Heat-bath dynamics of the paths of a 3-state Markov chain

A doubly infinite sequence of the letters a, b, c is a stationary Markov chain, whose transition matrix is [[2,1,0], [2,0,1], [1,2,0]]/3. At rate 1 each site is redrawn given all the others. Bound the generator's gap Δ in equilibrium.

All bounds are rounded outwards (lower ones down, upper ones up). The percentage width comes from the printed bounds, as does the percentage after “at least”, which is rounded down.

Minus the generator is H = Σhᵢ, with projectors hᵢ = 1 − (conditional average over site i). In each context, with a dot for that site, the odds of a:b:c are
2:1:0 in a·a
4:0:1 in b·a
1:0:1 in b·b
1:2:0 in c·a
Elsewhere its value is forced.
The moves connect all fillings of 3 or more sites, so only constants are invariant.

On 2 free sites (in parentheses) between fixed ones, the nonzero blocks of H are
a(aa,ab,ba,bc)a: [[10,−5,−5,0], [−10,10,0,0], [−10,0,13,−3], [0,0,−12,12]]/15, characteristic polynomial x(x − 1)(45x² − 90x + 34), eigenvalues 0, (15 − √55)/15, 1, (15 + √55)/15
a(aa,ba,bc)b: [[2,−2,0], [−4,7,−3], [0,−3,3]]/6, characteristic polynomial x(3x² − 6x + 2), eigenvalues 0, (3 − √3)/3, (3 + √3)/3
b(aa,ab,ca,cb)a: [[16,−10,−6,0], [−20,35,0,−15], [−24,0,44,−20], [0,−15,−10,25]]/30, characteristic polynomial x(x − 2)(10x² − 20x + 9), eigenvalues 0, (10 − √10)/10, (10 + √10)/10, 2
b(aa,ca)b (and 1 more with this spectrum): [[1,−1], [−4,4]]/5, eigenvalues 0, 1
c(aa,ab,ba,bc)a: [[15,−5,−10,0], [−10,10,0,0], [−5,0,8,−3], [0,0,−12,12]]/15, characteristic polynomial x(x − 1)(45x² − 90x + 32), eigenvalues 0, (15 − √65)/15, 1, (15 + √65)/15
c(aa,ba,bc)b: [[4,−4,0], [−2,5,−3], [0,−3,3]]/6, characteristic polynomial x(6x² − 12x + 5), eigenvalues 0, (6 − √6)/6, (6 + √6)/6

A short certificate, checked exactly, is M = {h₁,h₂} + ΣᵢΣ_P aᵢ(P) Pᵢ ≥ 0, where h = ΣP, with one projector P for each context:
context | a₁, a₂ | 1 − Σa
a·a | 0.5, 0.42 | 0.08
b·a | 0.35, 0.57 | 0.08
b·b | 0.25, 0.67 | 0.08
c·a | 0.7, 0.22 | 0.08
The anticommutators have total weight 1 at distance 1, as in H², and farther terms commute and have products ≥ 0. So the translates of M add up to at most H² − 0.08H, and Δ ≥ 0.08.

The transfer matrix on a, b, c is [[2,1,0], [2,0,1], [1,2,0]]/3. From (x − 1)(9x² + 3x − 1) = 0 its top eigenvalue is 1, with left vector (7, 3, 1) and right (1, 1, 1). So P(aa) = 14/33, P(ab) = 7/33, P(ba) = 2/11, P(bc) = 1/11, P(ca) = 1/33, P(cb) = 2/33.

Upper bounds. A test function Σₓe^(ikx)uₓ gives Δ ≤ f/S, its Dirichlet form over its variance, per site. Below, [w] is 1 where the string w occurs and 0 elsewhere. For u = [b] − [c] at k = π, f sums probability × rate × |change|² over one direction of each move that contributes: (c→a)a 1/33 × 4/5 × 1; (c→a)b 2/33 × 1/2 × 1; a(b→a)a 14/99 × 2/3 × 1; c(b→a)a 4/99 × 1/3 × 1. S is the Fourier sum of the covariances at all distances. The best few distinct bounds from each length of string, with k the best multiple of π/2 or π/3 for each u:
u | mean | covariance at distance 0, 1, … | k | S | f | Δ ≤
[b] | 3/11 | 24/121, −9/121, 17/363 | π | 6/11 | 32/297 | 16/81
[c] | 1/11 | 10/121, −1/121, 13/1089 | π | 8/55 | 3/55 | 3/8
[a] − [b] | 4/11 | 94/121, −37/363, 131/1089 | π | 16/11 | 721/1485 | 0.334
[b] − [c] | 2/11 | 40/121, −67/363, 107/1089 | π | 62/55 | 241/1485 | 0.144
[bc] | 1/11 | 10/121, −1/121, 13/1089 | π | 8/55 | 3/55 | 3/8
[cb] | 2/33 | 62/1089, −4/1089, 32/3267 | π | 10/99 | 13/297 | 13/30
[abc] | 7/99 | 644/9801, −49/9801, −49/9801 | π | 322/4455 | 164/4455 | 82/161
[bcb] | 2/33 | 62/1089, −4/1089, 32/3267 | π | 10/99 | 13/297 | 13/30
Optimizing u on 2, 3, 4, 5, 6 sites (3, 6, 12, 24, 48 parameters, 0.07 s) gives Δ ≤ 0.1438, 0.1424, 0.14210, 0.14204, 0.14203 at k = π.

Lower bounds. Let εₘ be the least nonzero level of m consecutive terms with the worst fixed boundary. Terms more than 1 apart commute, so their products are ≥ 0, and ‖h‖ ≤ 1. Squaring the block and adding its translates, as Knabe did, then gives Δ ≥ (mεₘ − 1)/(m − 1). Gosset and Mozgunov's weights j(m + 1 − j) on the terms give (75/77)(ε₈ − 1/15) at m = 8. More flexibly, a semidefinite program makes Σᵢⱼhᵢhⱼ/(m − |i − j|) − γΣhᵢ/m + Y⊗1 − 1⊗Y ≥ 0 on the block, where Y acts on the excited states of m − 1 terms, within each class of strings that they connect. Over all translates Y cancels and only distant products are missing, so H² ≥ γH and Δ ≥ γ.
m | largest matrix | εₘ ≥ | that boundary | Knabe | Gosset–Mozgunov | unknowns in Y | γ | seconds
2 | 4 | 0.4226 | a…b | none | none | 4 | 0.0893 | 0.04
3 | 8 | 0.2356 | c…b | none | none | 26 | 0.123 | 0.06
4 | 16 | 0.2356 | c…c | none | 0.0423 | 126 | 0.1331 | 0.1
5 | 32 | 0.2120 | c…b | 0.015 | 0.0756 | 550 | 0.1395 | 0.3
6 | 64 | 0.2060 | c…a | 0.0472 | 0.102 | 2294 | 0.14127 | 3
7 | 128 | 0.1896 | c…b | 0.0545 | 0.106 | – | not run | 0.05
8 | 256 | 0.1822 | a…a | 0.0653 | 0.112 | – | not run | 0.1

What mattered at m = 5. Each version of that inequality is limited by a worst block state (uncertified), whose products at distance 0, 1, … add up to about the best γ, in units of its energy. With Y = 0 it has 12, 28, 28, 22, 10% of its energy on successive terms, whereas Y forces equal shares.
version | % of its energy in the leading contexts | products by distance | γ
Y = 0 | a·a: 53, b·b: 21, c·a: 16, b·a: 10 | 1.0000, −0.9905, 0.0076, 0.0007, ≈0 | 0.0177
no products beyond distance 1 | a·a: 63, b·b: 16, b·a: 14, c·a: 7 | 1.000, −0.879 | 0.121
full | a·a: 61, b·b: 17, b·a: 14, c·a: 8 | 1.000, −0.867, 0.005, 0.001, 0.0002 | 0.1395

So 0.14127 ≤ Δ ≤ 0.14203, a width of 0.54% of the upper bound. The level ε₈ exceeds Δ by at least 28%.